Closed-form bounds for a C₂₀H₁₄ hydrocarbon with four hexagons in the Hubbard model

The molecule is C₂₀H₁₄, with the SMILES C=CC1=CC2=C3C(=C1)C(=C)C1=CC=CC=C1C3=CC=C2. Its 20 carbons, numbered in that order, have one π orbital each, and the 23 bonds are 1–2–…–8, 9–10, 11–12–…–20, 3–8, 5–20, 6–17, 7–9, 9–11 and 11–16. The Hamiltonian is H = −t Σ hᵢⱼ + U Σ nᵢ↑nᵢ↓, where hᵢⱼ = Σσ (c†ᵢσ cⱼσ + h.c.) hops along a bond. Here t = 1 and U = 2, so energies are in units of t.

We bracket E₀, the lowest energy of this finite lattice model with 20 π electrons, from the bond graph and its spectrum. Working figures are rounded, while bounds come from interval arithmetic.

Bounds are rounded outwards (lower ones down, upper ones up), and working figures to the nearest. Gaps and percentages come from the printed bounds.

The graph is bipartite, with the 10 atoms 1, 3, 5, 7, 10, 11, 13, 15, 17 and 19 on one sublattice and 10 on the other, so by Lieb's theorem the ground state has spin 0. Its adjacency matrix A has no zero eigenvalues, and the eigenvalues are ±x, where y = x² solves y¹⁰ − 23y⁹ + 219y⁸ − … + 36 = 0. So x = 2.5627, 2.1265, 1.8818, 1.6608, 1.3610, 1.2091, 1, 0.8211, 0.6941 and 0.3756. Dropping the repulsion gives E₀ ≥ −2Σx ≥ −27.386.

At half filling the repulsion equals Σ(nᵢ − 1)². Give each atom all of its repulsion and half of each hop. Its d neighbours act as one orbital with hopping √d/2, so that star's lowest energy is 0.5 − √(0.25 + d). With two of degree 1, 10 of degree 2 and eight of degree 3, E₀ ≥ −2×0.6181 − 10×1.0000 − 8×1.3028 = −21.6586.

Langer and Mattis's bound splits H − 10 by spin, into two copies of Tσ + 0.5Σsᵢ(nᵢσ − ½), where Tσ is one spin's hopping and sᵢ = 2nᵢ,−σ − 1 = ±1 is conserved. With s the diagonal matrix of those signs, each is at least −½tr√(A² + 0.25 − 0.5(As + sA)). Changing sign on one sublattice reverses only the last term, so by concavity it can be dropped:
E₀ ≥ 10 − tr√(A² + 0.25) ≈ 10 − 2(2.6110 + 2.1845 + 1.9471 + 1.7344 + 1.4499 + 1.3084 + 1.1180 + 0.9614 + 0.8554 + 0.6254) = −19.5910, and the certified bound is E₀ ≥ −19.592.

From above, the free determinant has double occupancy 1/4 on each atom, so E₀ ≤ 10 − 2Σx ≤ −17.385. A self-consistent unrestricted determinant reaches −17.411, with |n↑ − n↓| = 0.50 (10), 0.35 (1), 0.29 (4), 0.26 (8), 0.25 (2), 0.24 (9), 0.20 (20), 0.19 (18), 0.17 (7), 0.16 (3), 0.14 (19), 0.13 (12, 17), 0.11 (5, 6, 11, 14, 15) and 0.10 (13, 16) on the atoms in brackets.

The free determinant Φ can also be mixed with Σ(nᵢ↑ − ½)(nᵢ↓ − ½)Φ. Φ's bond orders pᵢⱼ = (sign A)ᵢⱼ run from 0.398 on 9–11 to 0.911 on 1–2. Before rounding, they have Σp⁴ = 3.791 over all pairs and Σp³ = 5.506 over bonds. By Wick's theorem the new state has norm² v = (20 + 2×3.791)/16 = 1.724, and lies (27.385 + 2×5.506)/(4v) = 5.568 above Φ. This two-state mixture has about −17.385 + 2.784 − √(2.784² + 4v), and gives E₀ ≤ −18.428.

With the two-state mixture, −19.592 ≤ E₀ ≤ −18.428, a gap of 6.3% of that state's binding energy from separate atoms. Redoing the closed-form constructions at other U gives:

U | E₀ ≥ | ≤ free determinant | ≤ two-state mixture | gap to the best of these
0.25 | −26.174 | −26.135 | −26.154 | 0.076%
0.5 | −25.039 | −24.885 | −24.961 | 0.31%
1 | −22.981 | −22.385 | −22.679 | 1.3%
3 | −16.946 | −12.385 | −14.424 | 17%
4 | −14.844 | −7.385 | −10.545 | 41%